Closed-form bounds for a C₂₂H₁₆ hydrocarbon with four hexagons in the Hubbard model

The molecule is C₂₂H₁₆, with the SMILES C=Cc1ccc2cc3ccc4ccccc4c3cc2c1C=C. Its 22 carbons, numbered in that order, have one π orbital each, and the 25 bonds are 1–2–…–22, 3–20, 6–19, 8–17 and 11–16. The Hamiltonian is H = −t Σ hᵢⱼ + U Σ nᵢ↑nᵢ↓, where hᵢⱼ = Σσ (c†ᵢσ cⱼσ + h.c.) hops along a bond. Here t = 1 and U = 6, so energies are in units of t.

We bracket E₀, the lowest energy of this finite lattice model with 22 π electrons, from the bond graph and its spectrum. Working figures are rounded, while bounds come from interval arithmetic.

Bounds are rounded outwards (lower ones down, upper ones up), and working figures to the nearest. Gaps and percentages come from the printed bounds, and a percentage after “at least” is rounded down.

The graph is bipartite, with the 11 atoms 1, 3, 5, 7, 9, 11, 13, 15, 17, 19 and 21 on one sublattice and 11 on the other, so by Lieb's theorem the ground state has spin 0. Its adjacency matrix A has no zero eigenvalues, and the eigenvalues are ±x, where y = x² solves y¹¹ − 25y¹⁰ + 264y⁹ − … − 49 = 0. So x = 2.51430, 2.27631, 1.88526, 1.54173, 1.51406, 1.36247, 1.14310, 1, 0.72420, 0.67167 and 0.36686. Dropping the repulsion gives E₀ ≥ −2Σx ≥ −30.000.

Langer and Mattis's bound splits H − 33 by spin, into two copies of Tσ + 1.5Σsᵢ(nᵢσ − ½), where Tσ is one spin's hopping and sᵢ = 2nᵢ,−σ − 1 = ±1 is conserved. With s the diagonal matrix of those signs, each is at least −½tr√(A² + 2.25 − 1.5(As + sA)). Changing sign on one sublattice reverses only the last term, so by concavity it can be dropped:
E₀ ≥ 33 − tr√(A² + 2.25) ≈ 33 − 2(2.9277 + 2.7261 + 2.4092 + 2.1510 + 2.1313 + 2.0264 + 1.8859 + 1.8028 + 1.6657 + 1.6435 + 1.5442) = −12.8276, and the certified bound is E₀ ≥ −12.828.

Counting closed walks avoids the eigenvalues. From tr A² = 50, Jensen's inequality gives E₀ ≥ 33 − 22√(25/11 + 2.25) ≥ −13.787. The graph has 25 bonds, 36 two-bond paths, 53 three-bond paths, eight three-armed stars and four 6-cycles, so tr A⁴ = 2×25 + 4×36 = 194 and tr A⁶ = 2×25 + 12×36 + 6×53 + 12×8 + 12×4 = 944. The Gauss rule with these moments of y = x² has nodes at the roots of 442y² − 2767y + 2391, 1.0353 and 5.2248, with weights 15.5022 and 6.4978. It can only overestimate √(y + 2.25), whose fourth derivative is negative, so E₀ ≥ −12.864, which recovers 96% of the 0.959 that Jensen lost.

For upper bounds, let the two spins fill the negative levels of −A with opposite staggered potentials ±Δ. At Δ = 2.6, with ω = √(x² + Δ²), each eigenvalue ±x contributes −x²/ω to the hopping energy and Δ/ω to the total staggered moment.

x | eigenvalues | ω | x²/ω | Δ/ω
2.51430 | 2 | 3.6169 | 1.7478 | 0.7188
2.27631 | 2 | 3.4557 | 1.4994 | 0.7524
1.88526 | 2 | 3.2116 | 1.1067 | 0.8096
1.54173 | 2 | 3.0227 | 0.7864 | 0.8602
1.51406 | 2 | 3.0087 | 0.7619 | 0.8642
1.36247 | 2 | 2.9354 | 0.6324 | 0.8857
1.14310 | 2 | 2.8402 | 0.4601 | 0.9154
1.00000 | 2 | 2.7857 | 0.3590 | 0.9333
0.72420 | 2 | 2.6990 | 0.1943 | 0.9633
0.67167 | 2 | 2.6854 | 0.1680 | 0.9682
0.36686 | 2 | 2.6258 | 0.0513 | 0.9902

The hopping energy is −15.5346, and the moment per atom is m = 0.87830. Each atom's double occupancy is (1 − mᵢ²)/4, and uneven moments only lower the total, so this spin-density wave's repulsion is at most 33(1 − m²) ≈ 7.5434, and E₀ ≤ −7.991. A self-consistent unrestricted determinant reaches −8.019, with |n↑ − n↓| = 0.94 (1, 22), 0.89 (2, 4, 5, 7, 9, 10, 12, 13, 14, 15, 18, 21), 0.85 (20) and 0.84 (3, 6, 8, 11, 16, 17, 19) on the atoms in brackets.

A product of singlets puts the six-electron ground state on the hexagons {3, 4, 5, 6, 19, 20} and {11, 12, 13, 14, 15, 16} (at most −2.6485 each) and the two-electron one on 1–2, 7–8, 9–10, 17–18 and 21–22 (3 − √13 = −0.6056 each). The other eight bonds average to zero, so E₀ ≤ −8.324.

With the product of singlets, −12.828 ≤ E₀ ≤ −8.324, a gap of 54% of that state's binding energy from separate atoms. A matrix-product state of bond dimension 200 reaches −10.226, so at least 42% of that gap is on the upper side. Redoing the closed-form constructions at other U, with Δ retuned (to 0, the free determinant, for U ≤ 2), gives:

U | E₀ ≥ | ≤ spin-density wave | ≤ product of singlets | gap to the best of these
0.5 | −27.419 | −27.249 | −23.378 | 0.62%
1 | −25.156 | −24.499 | −21.009 | 2.7%
2 | −21.429 | −18.999 | −16.999 | 13%
4 | −16.212 | −11.452 | −11.479 | 41%
8 | −10.510 | −6.100 | −6.456 | 63%
16 | −5.919 | −3.105 | −3.351 | 77%